Two qubits with YY coupling, and one mode with bond coupling

With Pauli matrices X, Y, Z and an untruncated oscillator a, in units of a's quantum,
H = 0.5(Z₁ + Z₂) − 0.5Y₁Y₂ + a†a + 0.5Y₁Y₂(a + a†).
Bound the ground energy E from below, by sums of squares and by constraints on the ground state's moments.

Bounds are rounded outwards (lower ones down, upper ones up). Gaps and percentages come from the printed numbers, unless stated otherwise.

H is real and commutes with Z₁Z₂ and the relabelling (2 → 1, 1 → 2). A Ritz state with up to 6 quanta gives E ≤ −1.23972639, which is S ≈ 0.122 below the uncoupled level at −1.118. Dropping the square A†A with A = 0.5Y₁Y₂ + a leaves −0.25 + 0.5(Z₁ + Z₂) − 0.5Y₁Y₂, so E ≥ −1.3681, a gap of 1.1 S.

Any other squares A†A may be dropped too, if what remains acts on the qubits alone. Letting A combine a, a† and qubit operators of the same symmetry gives −1.2438, closing 97% of that gap. Further terms in A, the best pair first, with the runners-up in brackets:
X₁X₂a and X₁X₂a†: −1.2414, 99% closed (in their place, the pair with Y₁Y₂a would reach about −1.2414 and that with (Z₁a + Z₂a) −1.2438).

Pruned and rounded, such a certificate is H = R + Σ Qᵢⱼvᵢ†vⱼ, with Q positive semidefinite and given by its lower triangle:
v = (X₁X₂, i(X₁Y₂ + Y₁X₂), Y₁Y₂, Z₁Z₂, a, a†, X₁X₂a, X₁X₂a†),
Q = [0.216; −0.116, 0.1; −0.047, 0.134, 0.343; 0.143, −0.097, −0.076, 0.12; 0.091, 0.072, 0.375, 0.034, 0.664; −0.091, 0.072, 0.086, −0.074, 0.028, 0.054; 0.05, −0.043, −0.099, 0.001, −0.031, −0.031, 0.263; −0.05, 0.043, 0.059, −0.04, 0.031, 0.031, −0.028, 0.019].
Expanding reproduces H's terms with oscillators, here up to adjoints and relabelling:
Y₁Y₂a: 0.375 + 0.086 − 0.001 + 0.04 = 0.5
a†a: 0.664 + 0.054 + 0.263 + 0.019 = 1
a: 0.05 − 0.05 = 0
Z₁a: 0.043 − 0.043 = 0
X₁X₂a: 0.091 − 0.091 = 0
iX₁Y₂a: −0.072 + 0.072 = 0
Z₁Z₂a: 0.099 − 0.059 + 0.034 − 0.074 = 0
a²: 0.028 − 0.028 = 0
X₁X₂a²: 0.031 − 0.031 = 0
X₁X₂a†a: −2·0.031 + 2·0.031 = 0
What remains is R = −0.952 − 0.214(X₁X₂ + Y₁Y₂) − 0.294Z₁Z₂, whose lowest eigenvalue gives E ≥ −1.246. This short version closes 95% of the first gap.

Allowing every A that is linear in the oscillator is the same as minimizing ⟨H⟩ over moments of degree 2 with all ⟨A†A⟩ ≥ 0, and gives −1.239806. An eigenstate also has ⟨[H, O]⟩ = 0, which that optimum violates. Of the most violated cases, these four gain most, with shares from unrounded bounds:
[H, Y₁Y₂a²] = −a − i(X₁Y₂a² + Y₁X₂a²) − 2Y₁Y₂a² has the mean 0.0033. Imposed alone, it closes 1.7% of what is left.
[H, X₁X₂a²] = Z₁Z₂a − 2X₁X₂a² + i(X₁Y₂a² + Y₁X₂a²) has the mean −0.0033. Imposed alone, it closes 1.7% of what is left.
[H, Z₁a] = 0.5iX₁Y₂ − Z₁a − iX₁Y₂a + i(X₁Y₂a² + X₁Y₂a†a) has the mean −0.0013. Imposed alone, it closes under 1% of what is left.
[H, iX₁Y₂a] = 0.5Z₁ − Z₁a + X₁X₂a − Y₁Y₂a − iX₁Y₂a + Z₁a² + Z₁a†a has the mean −0.0015. Imposed alone, it closes under 1% of what is left.
A ground state has ⟨O†[H, O]⟩ ≥ 0 as well, since O cannot lower its energy. One case limits the fourth moment:
O = a²: ⟨Y₁Y₂a†²a + 2a†²a²⟩ ≤ 0.

In the table O runs over the products whose commutator fits the degree, and ⟨Oᵢ†[H, Oⱼ]⟩ is a positive matrix.
constraints | moments | lower bound | gap/S | time
degree 2: squares | 21 | −1.239806 | 6.5e-4 | 10 ms
and [H, O] | 21 | −1.239769 | 3.5e-4 | 20 ms
and O†[H, O] | 21 | −1.239769 | 3.5e-4 | 30 ms
degree 4: squares alone | 50 | −1.239806 | 6.5e-4 | 20 ms
and O†[H, O] for O = a² | 50 | −1.2397277 | 1.1e-5 | 20 ms
and [H, O] | 50 | −1.23972732 | 7.6e-6 | 30 ms
and O†[H, O] | 50 | −1.23972641 | 1.6e-7 | 70 ms
Squares of degree 4 alone gain nothing, as their quartic terms cannot cancel. The solver's residuals are bounded with the ground state's ‖aᵏψ‖ ≤ 0.5ᵏ, which follows from taking those powers for O. Maximizing ⟨H⟩ under the last row's constraints gives E ≤ −1.2397264 with no trial state, which beats the Ritz bound that the gaps are taken from.

With ⟨H⟩ held below the Ritz bound, the sixth row encloses these moments of the equal mixture of ground states:
moment | first row's optimum (uncertified) | proved
⟨Z₁⟩ | −0.796 | [−0.7962, −0.7961]
⟨Y₁Y₂⟩ | 0.549 | [0.5493, 0.5494]
⟨Y₁Y₂a⟩ | −0.265 | [−0.2646, −0.2645]
⟨a²⟩ | 0.132 | [0.1322, 0.1323]
⟨a†a⟩ | 0.096 | [0.0956, 0.0957]